Carrying a lower bound's operators from one geometry to the next: 6 electrons in 5 orbitals of NF at 1.29 Å

NF, with its nuclei 1.29 Å apart along z. We keep 6 electrons in 5 localized ROHF/cc-pVTZ orbitals of the triplet, and freeze the other 10. Filled in the mean field: 1 = σ(N–F), 2 = s(N). Half filled: 3 = px(N), 4 = py(N). Empty: 5 = σ*(N–F).

Let a_p and b_p remove an up and a down electron from orbital p, and E_pq = a_p†a_q + b_p†b_q. Then H = Σ h_pq E_pq + ½ Σ (pq|rs) (E_pq E_rs − δ_qr E_ps) is defined by these rounded integrals, with h_pq = h_qp and (pq|rs) = (qp|rs) = (rs|pq). Any others are set to zero. That can drop small repulsion integrals, apart from their mean field, which we add to h. With that and the rounding, this H is only a model of the active space. Energies are in millihartree.
h11 = −4147, h22 = −3728, h33 = −3396, h44 = −3396, h55 = −3109, h12 = −287, h15 = −305, h25 = −95
(11|11) = 940, (11|22) = 470, (11|33) = 540, (11|44) = 540, (11|55) = 766, (22|22) = 734, (22|33) = 660, (22|44) = 660, (22|55) = 573, (33|33) = 694, (33|44) = 627, (33|55) = 601, (44|44) = 694, (44|55) = 601, (55|55) = 736
(12|12) = 19, (13|13) = 17, (14|14) = 17, (15|15) = 207, (23|23) = 125, (24|24) = 125, (25|25) = 70, (34|34) = 34, (35|35) = 36, (45|45) = 36
(11|12) = 30, (11|15) = −117, (11|25) = 95, (22|12) = −7, (22|15) = 128, (22|25) = −59, (33|12) = 22, (33|15) = 108, (33|25) = 9, (44|12) = 22, (44|15) = 108, (44|25) = 9, (55|12) = 21, (55|15) = −6, (55|25) = 49
(12|15) = 26, (12|25) = 30, (13|23) = 20, (13|35) = 20, (14|24) = 20, (14|45) = 20, (15|25) = −18, (23|35) = 28, (24|45) = 28

E₀ is the lowest energy of this finite-basis H for 6 electrons with total spin 1. ⟨H⟩ is linear in the moments γ_pq = ⟨E_pq⟩ and Γ(pq|rs) = ⟨E_pq E_rs⟩ − δ_qr γ_ps, the spin-free one- and two-electron reduced density matrices (RDMs). As H is real, we can take the state to be real, with γ_pq = γ_qp and Γ(pq|rs) = Γ(rs|pq) = Γ(qp|sr). Minimizing ⟨H⟩ over all values of the moments that meet a chosen set of necessary conditions is a semidefinite program, and gives a lower bound (the variational 2-RDM method, or bootstrap).

Our operators are the excitations E_pq, the triplet excitations M_pq = √6 b_p†a_q, the singlet pairs S_pq = b_q a_p + b_p a_q, the triplet pairs T_pq = √6 a_q a_p, the hole pairs S† and T†, and c_p = √2 a_p and c†. The square roots only clear fractions. Averaging a state over all directions of its spin leaves γ and Γ unchanged, so we always do so, for trial states too. Then γ and Γ determine the averages of our operators' products. Normal ordering gives
⟨E_pq†E_rs⟩ = δ_pr γ_qs + Γ(qp|rs)
⟨M_pq†M_rs⟩ = 3δ_pr γ_qs − Γ(qp|rs) − 2Γ(qs|rp)
⟨S_pq†S_rs⟩ = Γ(pr|qs) + Γ(ps|qr)

The N-representability conditions that we impose are:
- Sum rules, two for the number of electrons and one for the total spin: Σ γ_pp = 6, Σ_r Γ(pq|rr) = 5γ_pq and Σ Γ(pq|qp) = −10.
- Box bounds: 0 ≤ γ_pp ≤ 2, 0 ≤ Γ(pp|qq) ≤ 4, and any other γ is within ±1 and Γ within ±2.
- ⟨A†A⟩ ≥ 0 for each single operator A above.
- The square O†O has ⟨O†O⟩ ≥ 0 for every real combination O of the operators in a chosen basis, so that their moment matrix ⟨A†B⟩ is positive semidefinite. It has a block for each type of operator, and the constant 1 counts as type E. Complete blocks give the P (S, T), Q (S†, T†) and G (E, M) conditions.

This H is small enough to diagonalize, so we do that first. To make a trial state, we take the main kets of the exact lowest state, and optimize and round their amplitudes. This trial state, which we don't normalize, gives an upper bound. In its kets, pq creates the singlet pair a_p†b_q† + a_q†b_p†, pp creates a_p†b_p†, and a lone p creates a_p†.
ψ = 100|11 22 3 4⟩ − 9|22 55 3 4⟩ − 4|11 55 3 4⟩ + 3|11 23 4 5⟩ − 3|11 45 2 3⟩ − 2|12 55 3 4⟩ + 2|13 22 4 5⟩
Its energy is U ≈ −13943.060, and its correlation energy, counted from its first ket, is 26. The orbitals hold 1.98, 1.99, 1.00, 1.00 and 0.03 electrons. By the gap we mean U minus the lower bound, and by a gain or loss a rise or fall of the lower bound. We also solve with complete blocks beforehand, and use that bound and E₀ to judge our progress and decide when to stop.

We start from the 60 operators that come nearest to annihilating ψ, and add 3 by a quick search that, after each solve, takes the candidate with the highest estimated gain per operator. That gives this basis:
Block E: all but the constant, E11, E22, E31, E32, E33, E41, E42, E44, E51 and E52
Block M: M11, M12, M13, M14, M15, M21, M22, M23, M24, M25, M35, M45, M55
Block S: S15, S25, S33, S34, S35, S44, S45, S55
Block S†: all but S35† and S45†
Block T: T15, T25, T35, T45
Block T†: all but T34†, T35† and T45†
Block c: c5
Block c†: c1†, c2†
The bound is then −13965.32.

At each step we look for single operators or small groups that would rule out the current minimizer, and shortlist them, mainly by cheap estimates that use ψ. We try each candidate by solving again, and keep the one that raises the bound most per operator. Those that we show or work through are picked afterwards: the winner, and a sample that favours large gains and violations. Choices are made before rounding, and ties or very near ties are broken arbitrarily. Gains, losses and computed bounds follow from the rounded gaps, so a very small gain or loss shows as zero. Moments, matrix entries, weights and other diagnostics are each rounded from unrounded values, so they can disagree in the last digits, or show as zero when small. Numbers are computed in floating point unless they are called proved. Proved bounds are rounded outwards, and the windows between them come from the printed numbers, as do percentages. By the minimizer we mean the optimal moments, taken near their analytic centre if they aren't unique.

The dual solution is a certificate: it writes ⟨H⟩ as the bound plus nonnegative terms, such as weighted squares. A term's slack is its value in ψ, so the slacks add up to the gap and show where the bound, or ψ, falls short. In a tight certificate, an operator's square can therefore have a large weight only if the operator nearly annihilates ψ. A certificate's split into squares isn't unique, so squares that we quote in different places can come from different splits. If a square averages to −v at the minimizer, forcing it up to zero should raise the bound by about kv²/2, where k is its stiffness. A new operator often gains more than that, since it allows other squares too. One extra solve gives the stiffness of every square: 1/k = gᵀ(∇²Φ)⁻¹g, where g is the gradient of that average with respect to the independent moments, and Φ = −μ Σ log det is the interior-point solver's barrier, summed over the blocks and scalar inequalities, at the central path's point with μ = gap/200.

Step 1. The gap is 22.26. We try 31 candidates, and show 7.
Slack in each block or other part of the certificate, leaving out any that rounds to zero: E 8.1, M 2.8, S 2.1, S† 8.3, T† 1.0.
add | lowest eigenvector of the enlarged matrix | eigenvalue −v | eigenvector's square in ψ | k | kv²/2 | gain
E32 | E35 + 0.3 E32 + … | −0.089 | 0.058 | 490 | 1.9 | 3.48
E42 | E45 + 0.3 E42 + … | −0.089 | 0.057 | 490 | 1.9 | 3.48
E44 | E25 + 0.1 E44 − 0.1 E15 − 0.07 E21 + … | −0.019 | 0.023 | 1.6 | <0.01 | 0.00
M33 | 0.9 M25 + 0.2 M15 − 0.2 M22 − 0.2 M33 + … | −0.068 | 0.047 | 1.3 | <0.01 | 0.02
M51 | 0.8 M15 − 0.4 M25 + 0.3 M55 − 0.1 M51 + … | −0.022 | 0.016 | 2200 | 0.53 | 0.75
M52 | 0.7 M25 − 0.5 M55 + 0.4 M22 − 0.1 M52 + … | −0.088 | 0.085 | 560 | 2.2 | 2.35
S11, S22 | 0.9 S55 + 0.4 S25 − 0.2 S15 + 0.1 S22 + … | −0.088 | 0.033 | 1100 | 4.3 | 6.85
We keep E32, which moves an electron from s(N) to px(N).

Step 2. The gap is 18.78. We try 28 candidates, and show 10.
Terms with most slack, taking at most one from each block: the square of S11† + 0.65 S22† − 0.36 S25† − 0.23 S12† + … with weight 182 has 4.6; the square of E24 + 0.71 E14 + 0.5 E45 + 0.19 E54 with weight 138 has 2.8; the square of S15 − 0.61 S55 − 0.41 S25 + … with weight 82 has 2.3.
(a) The minimizer has Γ(25|25) = −0.18 (−0.08 in ψ; coefficient 70 in ⟨H⟩, counting every term with this moment), Γ(25|52) = −0.036 (−0.021 in ψ; coefficient 70 in ⟨H⟩), γ22 = 1.98 and γ55 = 0.037. For O = E25 + 0.1 E52,
⟨O†O⟩ = [γ55 + Γ(25|52)] + 0.01[γ22 + Γ(25|52)] + 0.2Γ(25|25) = 0.0010 + 0.0194 − 0.0360 = −0.0156, against 0.0079 in ψ.
Adding E52 would give the enlarged matrix the lowest eigenvalue −0.019, whose eigenvector's square has stiffness 7000, which suggests a gain of 1.3. It gains 1.47.
(b) The minimizer has Γ(15|15) = −0.24 (−0.18 in ψ; coefficient 207 in ⟨H⟩), Γ(55|55) = 0.011 (0.021 in ψ), Γ(11|11) = 1.97, Γ(12|12) = 0.02 and Γ(22|22) = 1.97. For O = S55 + 0.1 S11 + 0.1 S22,
⟨O†O⟩ = 2Γ(55|55) + 0.02Γ(11|11) + 0.02Γ(22|22) + 0.4Γ(15|15) + 0.4Γ(25|25) + 0.04Γ(12|12) = 0.022 + 0.039 + 0.039 − 0.096 − 0.072 + 0.001 = −0.067, against 0.019 in ψ.
Adding S11 and S22 would give eigenvalue −0.076 and stiffness 1200, so we expect 3.5. They gain 5.00, and separately they gain 2.49 and 1.65.
(c) For O = S55 + 0.1 S11,
⟨O†O⟩ = 2Γ(55|55) + 0.02Γ(11|11) + 0.4Γ(15|15) = 0.022 + 0.039 − 0.096 = −0.035, against 0.010 in ψ.
Adding S11 would give eigenvalue −0.044 and stiffness 1800, so we expect 1.7. It gains 2.49.
Gains from other candidates: E33 → 0.00; M51 → 0.70; M52 → 1.34; S12 → 0.71; S22 → 1.65; S24 → 0.00; T45† → 0.00.
We keep S11 and S22.

Step 3. The gap is 13.78. We try 23 candidates, and show 11.
Slack by part: single operators 0.1, E 5.7, M 1.0, S 1.5, S† 3.7, T† 1.8.
(a) The minimizer has Γ(13|35) = −0.16 (−0.04 in ψ; coefficient 40 in ⟨H⟩) and Γ(15|15) = −0.22 (−0.18 in ψ; coefficient 207 in ⟨H⟩). For A = M15, B = M33, C = M51 and D = M44,
⟨A†A⟩ = 3γ55 − 2Γ(11|55) − Γ(15|51) = 0.078
⟨A†B⟩ = −2Γ(13|35) − Γ(15|33) = 0.33, ⟨B†B⟩ = 3γ33 − 3Γ(33|33) = 3.00
⟨A†C⟩ = −3Γ(15|15) = 0.67, ⟨B†C⟩ = −2Γ(13|35) − Γ(15|33) = 0.33, ⟨C†C⟩ = 3γ11 − 2Γ(11|55) − Γ(15|51) = 5.90
⟨A†D⟩ = −2Γ(14|45) − Γ(15|44) = 0.27, ⟨B†D⟩ = −Γ(33|44) − 2Γ(34|43) = 1.00, ⟨C†D⟩ = −2Γ(14|45) − Γ(15|44) = 0.27, ⟨D†D⟩ = 3γ44 − 3Γ(44|44) = 3.00
So O = A − 0.1B − 0.1C − 0.05D has ⟨O†O⟩ = −0.033, against 0.039 in ψ.
Adding M33, M44 and M51 would give eigenvalue −0.054 and stiffness 490, so we expect 0.71. They gain 6.09, and separately they gain 0.02, 0.02 and 0.05.
(b) The minimizer has Γ(22|55) = 0.054 (0.039 in ψ) and Γ(14|45) = −0.13 (−0.02 in ψ; coefficient 40 in ⟨H⟩). For A = M25, B = M15 and C = M44,
⟨A†A⟩ = 3γ55 − 2Γ(22|55) − Γ(25|52) = 0.020
⟨A†B⟩ = −2Γ(12|55) − Γ(15|52) = −0.019, ⟨B†B⟩ = 3γ55 − 2Γ(11|55) − Γ(15|51) = 0.078
⟨A†C⟩ = −2Γ(24|45) − Γ(25|44) = 0.21, ⟨B†C⟩ = −2Γ(14|45) − Γ(15|44) = 0.27, ⟨C†C⟩ = 3γ44 − 3Γ(44|44) = 3.00
So O = A + 0.6B − 0.1C has ⟨O†O⟩ = −0.019, against 0.025 in ψ.
Adding M44 would give eigenvalue −0.025 and stiffness 2.1, so we expect less than 0.01. It gains 0.02.
Gains from other candidates: E31 → 1.35; E41 and E42 → 2.26; M51 → 0.05; M52 → 0.40; M54 → 0.00; S12 → 0.44; S35† → 0.00; T35† → 0.00; T45† → 0.00.
We keep M33, M44 and M51. To see why M15 and M51 go together, note that M15|22 55 3 4⟩ = −M51|11 22 3 4⟩. These kets have amplitudes −9 and 100 in ψ, so they cancel in M15 − 0.09 M51. Its square averages to 0.0036 in ψ, against 0.051 for M15 alone. The new certificate has M51 in the square of M15 + 0.75 M25 + 0.48 M11 − 0.07 M51 + …, with weight 109, and its cross terms with M51 supply 43 of the coefficient 207 of Γ(15|15) in ⟨H⟩.

With 6 operators added, the gap is 7.69. We stop here, and accept this gap against the 3.91 that complete blocks would leave. We try removing each operator in turn, and drop 32 that add little. We keep these, with a gap of 8.09:
Block E: E13, E14, E23, E24, E32, E35, E45, E53, E54
Block M: M11, M12, M15, M21, M22, M25, M33, M44, M51, M55
Block S: S11, S22, S25, S33, S44, S55
Block S†: all but S13†, S23†, S34†, S35† and S45†
Block T†: T15†, T25†

The sum-of-squares certificate for the conditions that we chose, rounded to rational numbers and verified in exact arithmetic, proves E₀ ≥ −13951.16. These are some of its main squares:
weight | operator | slack
193 | S11† − 0.64 S12† + 0.3 S22† + 0.14 S55† + … | 0.4
131 | S55 + 0.27 S25 + 0.1 S11 + 0.06 S22 + … | 0.9
119 | M15 + 0.81 M25 + 0.41 M11 − 0.33 M12 + … | 2.0
56 | E23 + 0.85 E35 + 0.49 E13 + 0.13 E53 + … | 0.7
Note that S11†|22 55 3 4⟩ = S55†|11 22 3 4⟩. These kets have amplitudes −9 and 100 in ψ, so they cancel in S11† + 0.09 S55†. Its square averages to 0 in ψ, against 0.032 for S11† alone.
Note that S55|22 55 3 4⟩ = S11|11 22 3 4⟩. These kets have amplitudes −9 and 100 in ψ, so they cancel in S55 + 0.09 S11. Its square averages to 0.010 in ψ, against 0.041 for S55 alone.
Since M15 puts an electron into the nearly full σ(N–F), it nearly annihilates ψ, and its square averages to only 0.051 there.

With the trial state, we have proved −13951.16 ≤ E₀ ≤ −13943.05, a window of 8.11, or 31% of ψ's correlation energy. Our earlier diagonalization gave E₀ ≈ −13943.44, so the lower bound is off by 7.72 and the upper by 0.39.

The next geometry: 6 electrons in 5 orbitals of NF at 1.50 Å. We number each geometry's orbitals to match the last as well as we can, by their names, integrals and mean-field density, and carry each operator over by those numbers. H now has these integrals:
h11 = −3524, h22 = −3765, h33 = −3386, h44 = −3386, h55 = −3106, h12 = −259, h15 = −380, h25 = −101
(11|11) = 809, (11|22) = 444, (11|33) = 479, (11|44) = 479, (11|55) = 669, (22|22) = 724, (22|33) = 679, (22|44) = 679, (22|55) = 577, (33|33) = 719, (33|44) = 647, (33|55) = 585, (44|44) = 719, (44|55) = 585, (55|55) = 682
(12|12) = 28, (13|13) = 14, (14|14) = 14, (15|15) = 208, (23|23) = 134, (24|24) = 134, (25|25) = 83, (34|34) = 36, (35|35) = 32, (45|45) = 32
(11|12) = 38, (11|15) = −122, (11|25) = 86, (22|12) = −9, (22|15) = 149, (22|25) = −47, (33|12) = 20, (33|15) = 134, (33|25) = 9, (44|12) = 20, (44|15) = 134, (44|25) = 9, (55|12) = 27, (55|15) = 14, (55|25) = 46
(12|15) = 20, (12|25) = 45, (13|23) = 15, (13|35) = 19, (14|24) = 15, (14|45) = 19, (15|25) = −13, (23|35) = 22, (24|45) = 22

As before, we first diagonalize H, solve with complete blocks, and make a trial state:
ψ = 100|11 22 3 4⟩ − 15|22 55 3 4⟩ − 5|11 55 3 4⟩ − 3|12 55 3 4⟩ + 3|13 22 4 5⟩ − 3|14 22 3 5⟩ + 2|11 23 4 5⟩ − 2|11 45 2 3⟩
Its energy is U ≈ −13189.338, and its correlation energy, counted from its first ket, is 39. The orbitals hold 1.95, 1.99, 1.00, 1.00 and 0.06 electrons.

With the same 37 operators, the bound is −13200.99 and the gap is 11.65. This is what removing some of them would lose, for the last H and for this one:
operator | loss before | loss now
E23 | 4.05 | 4.51
E45 | 0.22 | 0.25
M51 | 3.67 | 8.67
S44† | 151.0 | 168.3
T15† | 1.30 | 3.49
T25† | 1.30 | 3.49

Step 1. The gap is 11.65. We try 22 candidates, and show 10.
Slack by part: single operators 0.5, E 2.3, M 4.8, S 1.5, S† 1.8, T† 0.8.
Terms with most slack: the square of M15 + 0.68 M25 − 0.42 M12 − 0.39 M22 + … with weight 84 has 3.6; the square of S55 + 0.29 S25 + 0.16 S11 + 0.09 S22 + … with weight 73 has 1.5; the square of S15† − 0.86 S11† − 0.85 S22† + 0.56 S12† + … with weight 80 has 1.3.
(a) The minimizer has Γ(22|55) = 0.127 (0.103 in ψ) and Γ(25|25) = −0.16 (−0.10 in ψ; coefficient 83 in ⟨H⟩). For A = M25, B = M55, C = M52 and D = M51,
⟨A†A⟩ = 3γ55 − 2Γ(22|55) − Γ(25|52) = 0.051
⟨A†B⟩ = −3Γ(25|55) = 0.015, ⟨B†B⟩ = 3γ55 − 3Γ(55|55) = 0.046
⟨A†C⟩ = −3Γ(25|25) = 0.488, ⟨B†C⟩ = 3γ25 − 3Γ(25|55) = −0.09, ⟨C†C⟩ = 3γ22 − 2Γ(22|55) − Γ(25|52) = 5.74
⟨A†D⟩ = −3Γ(15|25) = −0.30, ⟨B†D⟩ = 3γ15 − 3Γ(15|55) = 0.14, ⟨C†D⟩ = 3γ12 − 2Γ(12|55) − Γ(15|52) = 0.01, ⟨D†D⟩ = 3γ11 − 2Γ(11|55) − Γ(15|51) = 5.75
So O = A − 0.5B − 0.1C + 0.06D has ⟨O†O⟩ = −0.026, against 0.023 in ψ.
Adding M52 would give eigenvalue −0.045 and stiffness 2100, so we expect 2.1. It gains 2.56.
(b) The minimizer has Γ(15|33) = 0.36 (0.05 in ψ; coefficient 268 in ⟨H⟩), Γ(15|44) = −0.29 (0.05 in ψ; coefficient 268 in ⟨H⟩), γ33 = 1, γ44 = 1.02, γ55 = 0.08, Γ(15|51) = −0.01, Γ(33|33) = 0.00, Γ(33|44) = 1.00 and Γ(44|44) = 0.04. For O = E15 − 0.8 E33 + 0.7 E44,
⟨O†O⟩ = [γ55 + Γ(15|51)] + 0.64[γ33 + Γ(33|33)] + 0.49[γ44 + Γ(44|44)] − 1.6Γ(15|33) + 1.4Γ(15|44) − 1.12Γ(33|44) = 0.07 + 0.64 + 0.52 − 0.58 − 0.41 − 1.12 = −0.88, against 0.049 in ψ.
Adding E15, E33 and E44 would give eigenvalue −0.41 and stiffness 3.6, so we expect 0.30. They gain 0.15, though none of them helps alone.
Gains from other candidates: E25 and E44 → 0.01; E31 → 0.44; M41, M42 and M45 → 0.01; S12 → 1.21; S14 and S45 → 0.10; S45† → 0.05; T12† → 1.44; T13† and T35† → 0.03.
We keep M52, which moves an electron from s(N) to σ*(N–F) and flips its spin. Note that M25|11 55 3 4⟩ = −M52|11 22 3 4⟩. These kets have amplitudes −5 and 100 in ψ, so they cancel in M25 − 0.05 M52. Its square averages to 0.0084 in ψ, against 0.023 for M25 alone. The new certificate has M52 in the square of M25 − 0.5 M55 − 0.28 M15 − 0.08 M52 + …, with weight 67, and its cross terms with M52 supply 33 of the coefficient 83 of Γ(25|25) in ⟨H⟩.

With 1 operator added, the gap is 9.09. We stop here, and accept this gap against the 3.99 that complete blocks would leave. We try removing each operator in turn, and drop E32, E35, E45, S25, S14† and S24†, which add little. The gap is then 9.46.

The sum-of-squares certificate for the conditions that we chose, rounded to rational numbers and verified in exact arithmetic, proves E₀ ≥ −13198.80. These are some of its main squares:
weight | operator | slack
103 | M25 + 0.34 M15 + 0.28 M11 − 0.2 M55 + … | 1.1
98 | S11† + 0.2 S22† − 0.19 S12† + 0.18 S55† + … | 0.1
84 | M15 + 0.54 M55 − 0.52 M22 − 0.4 M12 + … | 2.5
71 | S55 + 0.16 S11 + 0.08 S33 + 0.08 S44 + … | 0.7
Since M25 puts an electron into the nearly full s(N), it nearly annihilates ψ, and its square averages to only 0.023 there.

With the trial state, we have proved −13198.80 ≤ E₀ ≤ −13189.33, a window of 9.47, or 24% of ψ's correlation energy. Our earlier diagonalization gave E₀ ≈ −13189.54, so the lower bound is off by 9.26 and the upper by 0.21.

The next geometry: 6 electrons in 5 orbitals of NF at 3.30 Å. H now has these integrals:
h11 = −2006, h22 = −3635, h33 = −3206, h44 = −3206, h55 = −2822, h12 = −20, h15 = −584, h25 = −28
(11|11) = 566, (11|22) = 277, (11|33) = 271, (11|44) = 271, (11|55) = 391, (22|22) = 708, (22|33) = 704, (22|44) = 704, (22|55) = 565, (33|33) = 757, (33|44) = 679, (33|55) = 547, (44|44) = 757, (44|55) = 547, (55|55) = 540
(12|12) = 30, (13|13) = 8, (14|14) = 8, (15|15) = 217, (23|23) = 145, (24|24) = 145, (25|25) = 107, (34|34) = 39, (35|35) = 29, (45|45) = 29
(11|12) = 8, (11|15) = −168, (11|25) = 17, (22|12) = −4, (22|15) = 211, (22|25) = −6, (33|15) = 201, (44|15) = 201, (55|12) = 4, (55|15) = 94, (55|25) = 9
(12|15) = −2, (12|25) = 56, (13|35) = 15, (14|45) = 15, (15|25) = −5, (23|35) = 2, (24|45) = 2

As before, we first diagonalize H, solve with complete blocks, and make a trial state:
ψ = 10|11 22 3 4⟩ − 8|22 55 3 4⟩ + 5|13 22 4 5⟩ − 5|14 22 3 5⟩
Its energy is U ≈ −11351.924. The orbitals hold 1.11, 2.00, 1.00, 1.00 and 0.89 electrons.

With the same 32 operators, the bound is −11526.4 and the gap is 174.5. This is what removing some of them would lose, for the last H and for this one:
operator | loss before | loss now
E14 | 5.42 | 4.8
E54 | 3.96 | 4.8
M22 | 1.56 | 0.0
M52 | 3.67 | 0.1
S44 | 3.65 | 0.0
S22† | 155.5 | 197
S33† | 338 | 201

Step 1. The gap is 174.5. We try 22 candidates.
Terms with most slack: the square of S11 − 0.44 S55 + 0.13 S33 + 0.13 S44 with weight 25 has 58; the square of M11 + 0.95 M51 − 0.82 M15 − 0.78 M55 + … with weight 16 has 44.
As a check, we then solve for each operator not yet in block S, with these gains: S12 → 0.1; S13 → 0.0; S14 → 0.0; S15 → 160.1; S23 → 0.0; S24 → 0.0; S25 → 0.0; S34 → 0.0; S35 → 0.0; S45 → 0.0.
And for each not yet in block T†: T12† → 0.2; T13† → 0.0; T14† → 0.0; T23† → 0.0; T24† → 0.0; T34† → 0.0; T35† → 0.0; T45† → 0.0.
The best of these is also the best of our candidates. We keep S15, which takes a singlet pair from σ(N–F) and σ*(N–F). Note that S15|13 22 4 5⟩ = 0.5 S11|11 22 3 4⟩ and S15|14 22 3 5⟩ = −0.5 S11|11 22 3 4⟩. In ψ, |13 22 4 5⟩, |14 22 3 5⟩ and |11 22 3 4⟩ have amplitudes 5, −5 and 10, so they cancel in S15 − 0.5 S11. Its square averages to 0 in ψ, against 0.32 for S15 alone. The new certificate has S15 in the square of S15 − 0.73 S11 − 0.33 S55 + 0.03 S33 + …, with weight 40, and its cross terms with S15 supply −118 of the coefficient −336 of Γ(11|15) in ⟨H⟩.

Step 2. The gap is 14.44. We try 22 candidates.
Terms with most slack: the square of M25 + 0.67 M21 − 0.19 M22 + 0.14 M11 + … with weight 58 has 6.9; the square of S12† + 0.46 S15† − 0.34 S11† − 0.33 S22† + … with weight 47 has 3.0.
As a check, we then solve for each operator not yet in block E, with these gains: the constant → 0.00; E11 → 0.00; E12 → 0.00; E15 → 0.00; E21 → 0.00; E22 → 0.00; E25 → 0.00; E31 → 0.02; E32 → 0.05; E33 → 0.00; E34 → 0.00; E35 → 0.23; E41 → 0.02; E42 → 0.05; E43 → 0.00; E44 → 0.00; E45 → 0.23; E51 → 0.00; E52 → 0.00; E55 → 0.00.
And for each not yet in block S: S12 → 0.08; S13 → 0.00; S14 → 0.00; S23 → 0.00; S24 → 0.00; S25 → 0.07; S34 → 0.00; S35 → 0.00; S45 → 0.00.
And for each not yet in block T†: T12† → 11.37; T13† → 0.00; T14† → 0.00; T23† → 0.00; T24† → 0.00; T34† → 0.00; T35† → 0.00; T45† → 0.00.
The best of these is also the best of our candidates. We keep T12†, which puts a triplet pair into σ(N–F) and s(N).

With 2 operators added, the gap is 3.07. We stop here, and accept this gap against the 0.958 that complete blocks would leave. We try removing each operator in turn, and drop M11, M52, S22, S33 and S44, which add little. The gap is then 3.13.

The sum-of-squares certificate for the conditions that we chose, rounded to rational numbers and verified in exact arithmetic, proves E₀ ≥ −11355.06. These are some of its main squares:
weight | operator | slack
175 | S15† − 0.88 S11† − 0.22 S55† + 0.16 S22† + … | 0.07
119 | S22† + 0.29 S33† + 0.29 S44† + 0.28 S11† + … | 0.37
43 | S15 − 0.71 S11 − 0.35 S55 | 0.23
29 | E53 + 0.52 E13 + 0.06 E23 | 0.52

With the trial state, we have proved −11355.06 ≤ E₀ ≤ −11351.92, a window of 3.14. Our earlier diagonalization gave E₀ ≈ −11352.71, so the lower bound is off by 2.35 and the upper by 0.79.

Here is a summary, with the gap that each H has if we give it the final basis, or complete blocks:
distance in Å | gap at first | added | dropped | kept | gap then | with the final basis | with complete blocks
1.29 | 22.26 | 6 | 32 | 37 | 8.09 | 22.46 | 3.91
1.5 | 11.65 | 1 | 6 | 32 | 9.46 | 19.63 | 3.99
3.3 | 174.5 | 2 | 5 | 29 | 3.13 | 3.13 | 0.958